Valence bonds for a Heisenberg magnet on a hexagon

Site i has spin sᵢ and spin vector Sᵢ (ħ = 1). Enclose the lowest level E₀ of total spin 0, for
  (a) H = −S₁·S₂ + S₁·S₆ + S₂·S₃ + S₃·S₄ − S₄·S₅ + S₅·S₆, with all spins 1/2
  (b) H = 3S₁·S₂ + 3S₁·S₆ + 3S₂·S₃ + 3S₃·S₄ + 4S₄·S₅ + 4S₅·S₆, with all spins 1/2
  (c) H = 3S₁·S₂ + 3S₁·S₆ + 2S₂·S₃ + 3S₃·S₄ + 3S₄·S₅ + 2S₅·S₆, with all spins 1/2

Bounds, including those on percentages, are rounded outwards (lower ones down, upper ones up). Percentages come from the rounded numbers as printed.

(a) Let (i j) be the singlet ↑ᵢ↓ⱼ − ↓ᵢ↑ⱼ. A basis is a = (1 2)(3 4)(5 6), b = (1 6)(2 3)(4 5), c = (1 2)(3 6)(4 5), d = (1 4)(2 3)(5 6), e = (1 6)(2 5)(3 4). The operator Tᵢⱼ = ½ − 2Sᵢ·Sⱼ is 1 minus the swap, and crossed bonds reduce by (1 3)(2 4) = (1 2)(3 4) + (1 4)(2 3). It turns a, b, c, d, e into
  T₁₂: 2a, −c, 2c, −a, −a
  T₁₆: −e, 2b, −b, −b, 2e
  T₂₃: −d, 2b, −b, 2d, −b
  T₃₄: 2a, −e, −a, −a, 2e
  T₄₅: −c, 2b, 2c, −b, −b
  T₅₆: 2a, −d, −a, 2d, −a
Here H = 1/2 + K/2 with K = T₁₂ − T₁₆ − T₂₃ − T₃₄ + T₄₅ − T₅₆, and
  Ka = −2a − c + d + e
  Kb = −2b − c + d + e
  Kc = 2a + 2b + 4c
  Kd = −4d
  Ke = −4e

The characteristic polynomial is x⁵ + 8x⁴ + 8x³ − 72x² − 192x − 128 = (x + 2)(x + 4)²(x² − 2x − 4). The factor x² − 2x − 4 first vanishes at 1 − √5 ≈ −1.24. The lowest root is −4. Hence E₀ = −3/2 = −1.5. The best single pairing, (1 4)(2 3)(5 6), has −3/2, and is exact.

(b) Here H = 5 + K/2 with K = −3T₁₂ − 3T₁₆ − 3T₂₃ − 3T₃₄ − 4T₄₅ − 4T₅₆, and
  Ka = −20a + 4c + 3d + 3e
  Kb = −20b + 3c + 4d + 3e
  Kc = 7a + 6b − 14c
  Kd = 6a + 7b − 14d
  Ke = 7a + 7b − 12e

The characteristic polynomial is x⁵ + 80x⁴ + 2398x³ + 33384x² + 211965x + 468720 = (x² + 34x + 279)(x³ + 46x² + 555x + 1680). At x = −28.71 − u, x³ + 46x² + 555x + 1680 is −(u³ + 40.13u² + 386.4723u + 2.52…), which has no zero for u ≥ 0, and at x = −28.7 it has the other sign, 1.337. The factor x² + 34x + 279 first vanishes at −17 − √10 ≈ −20.16. So the lowest root lies between −28.71 and −28.7. Hence −9.355 ≤ E₀ ≤ −9.35. The best single pairing, (1 2)(3 4)(5 6), has −15/2, so resonance supplies between 19% and 20% of E₀.

(c) Here H = 4 + K/2 with K = −3T₁₂ − 3T₁₆ − 2T₂₃ − 3T₃₄ − 3T₄₅ − 2T₅₆, and
  Ka = −16a + 3c + 2d + 3e
  Kb = −16b + 3c + 2d + 3e
  Kc = 5a + 5b − 12c
  Kd = 6a + 6b − 8d
  Ke = 5a + 5b − 12e

The characteristic polynomial is x⁵ + 64x⁴ + 1532x³ + 16976x² + 85248x + 147456 = (x + 12)(x + 16)(x³ + 36x² + 332x + 768). At x = −23.04 − u, x³ + 36x² + 332x + 768 is −(u³ + 33.12u² + 265.6448u + 1.57…), and at x = −23.03 it is about 1.08. The factor x + 16 vanishes at −16 and x + 12 vanishes at −12. So the lowest root lies between −23.04 and −23.03. Hence −7.52 ≤ E₀ ≤ −7.515. The best single pairing, (1 6)(2 3)(4 5), has −6, so resonance supplies between 20% and 21% of E₀.